When does a star of 1 + 2 relativistic bosons with masses 1 and 6 collapse?

In the 3D continuum, H = Σ √(pᵢ² + mᵢ²) − GΣ mᵢmⱼ/rᵢⱼ, with ħ = c = 1. The bosons are 1 of mass 1 (A) and 2 of mass 6 (B). Bound G*, the coupling beyond which H has no lower bound.

Final and intermediate bounds are rounded outwards (lower ones down, upper ones up), with each t rounded up. Gaps come from the printed bounds.

1. Sharing out the pairs. By Kato's inequality, √(p² + m²) ≥ |p| ≥ 2/(πr) about any point. Split each pair's attraction between its two ends, and call a particle's total its load. Then H ≥ 0 if G times every load is at most 2/π. In units of G, the strengths total 36 for BB and 12 for AB.
Split evenly, each A carries (0.5·12) = 6 and B carries (36 + 0.5·12)/2 = 21. So G* ≥ 2/(π·21) ≥ 0.03031.
If A takes all of AB, each A carries 12 and B carries (36)/2 = 18. So G* ≥ 2/(π·18) ≥ 0.03536.

2. A collapsing state. √(p² + m²) ≤ |p| + m, and e^(−ar) has ⟨|p|⟩ = 8a/(3π). Clouds from e^(−ar) and e^(−br) have ⟨1/r₁₂⟩ = ab(a² + 3ab + b²)/(a + b)³, which is 5a/8 at a = b. Put A in e^(−λr) and B in e^(−7λr). The kinetic energy is at most the rest mass plus 120λ/(3π). The attraction is Gλ times 36·5·7/8 + 12·7·(1² + 3·7 + 7²)/8³ ≥ 169.14. If that wins, ⟨H⟩ → −∞ as λ grows, so G* ≤ 120/(3π·169.14) ≤ 0.07528.

Result: 0.03536 ≤ G* ≤ 0.07528. Relative to the upper bound, 0.07528, the gaps are 59.7% (even split) and 53.0% (tuned split).

Below collapse, use √(p² + m²) ≥ t|p| + m√(1 − t²) with t ≥ πG·load/2, so that t|p| cancels each load. From above, ⟨√(p² + m²)⟩ ≤ √(⟨p²⟩ + m²). At G = 0.02, t = 0.377, 0.566 puts the lowest energy above √(1 − 0.377²) + 12·√(1 − 0.566²) ≥ 10.819. Step 2's state at λ = 0.2 puts it below √(0.2² + 1²) + 2·√(1.4² + 6²) − 0.02·0.2·169.14 ≤ 12.666, against the rest mass 13.

Second case. The bosons are 1 of mass 1 (A) and 2 of mass 10 (B).

1. Sharing out the pairs. In units of G, the strengths total 100 for BB and 20 for AB.
Split evenly, each A carries (0.5·20) = 10 and B carries (100 + 0.5·20)/2 = 55. So G* ≥ 2/(π·55) ≥ 0.01157.
If A takes all of AB, each A carries 20 and B carries (100)/2 = 50. So G* ≥ 2/(π·50) ≥ 0.01273.

2. A collapsing state. Put A in a state so wide that only its rest mass counts and B in e^(−λr). The kinetic energy is at most the rest mass plus 16λ/(3π). The attraction is Gλ times 100·5·1/8 = 62.5. If that wins, ⟨H⟩ → −∞ as λ grows, so G* ≤ 16/(3π·62.5) ≤ 0.02717.

Result: 0.01273 ≤ G* ≤ 0.02717. Relative to the upper bound, 0.02717, the gaps are 57.4% (even split) and 53.1% (tuned split).

At G = 0.009, t = 0.283, 0.707 puts the lowest energy above √(1 − 0.283²) + 20·√(1 − 0.707²) ≥ 15.103. Step 2's state at λ = 2.9 puts it below 1 + 2·√(2.9² + 10²) − 0.009·2.9·62.5 ≤ 20.193, against the rest mass 21.

Third case. The bosons are 1 of mass 3 (A) and 2 of mass 4 (B).

1. Sharing out the pairs. In units of G, the strengths total 16 for BB and 24 for AB.
Split evenly, each A carries (0.5·24) = 12 and B carries (16 + 0.5·24)/2 = 14. So G* ≥ 2/(π·14) ≥ 0.04547.
If A takes 0.56 of AB, each A carries (0.56·24) = 13.44 and B carries (16 + 0.44·24)/2 = 13.28. So G* ≥ 2/(π·13.44) ≥ 0.04736.

2. A collapsing state. Put A in e^(−λr) and B in e^(−λr). The kinetic energy is at most the rest mass plus 24λ/(3π). The attraction is Gλ times 16·5·1/8 + 24·5·1/8 = 25. If that wins, ⟨H⟩ → −∞ as λ grows, so G* ≤ 24/(3π·25) ≤ 0.10186.

Result: 0.04736 ≤ G* ≤ 0.10186. Relative to the upper bound, 0.10186, the gaps are 55.4% (even split) and 53.5% (tuned split).

At G = 0.03, t = 0.634, 0.626 puts the lowest energy above 3·√(1 − 0.634²) + 8·√(1 − 0.626²) ≥ 8.558. Step 2's state at λ = 0.93 puts it below √(0.93² + 3²) + 2·√(0.93² + 4²) − 0.03·0.93·25 ≤ 10.657, against the rest mass 11.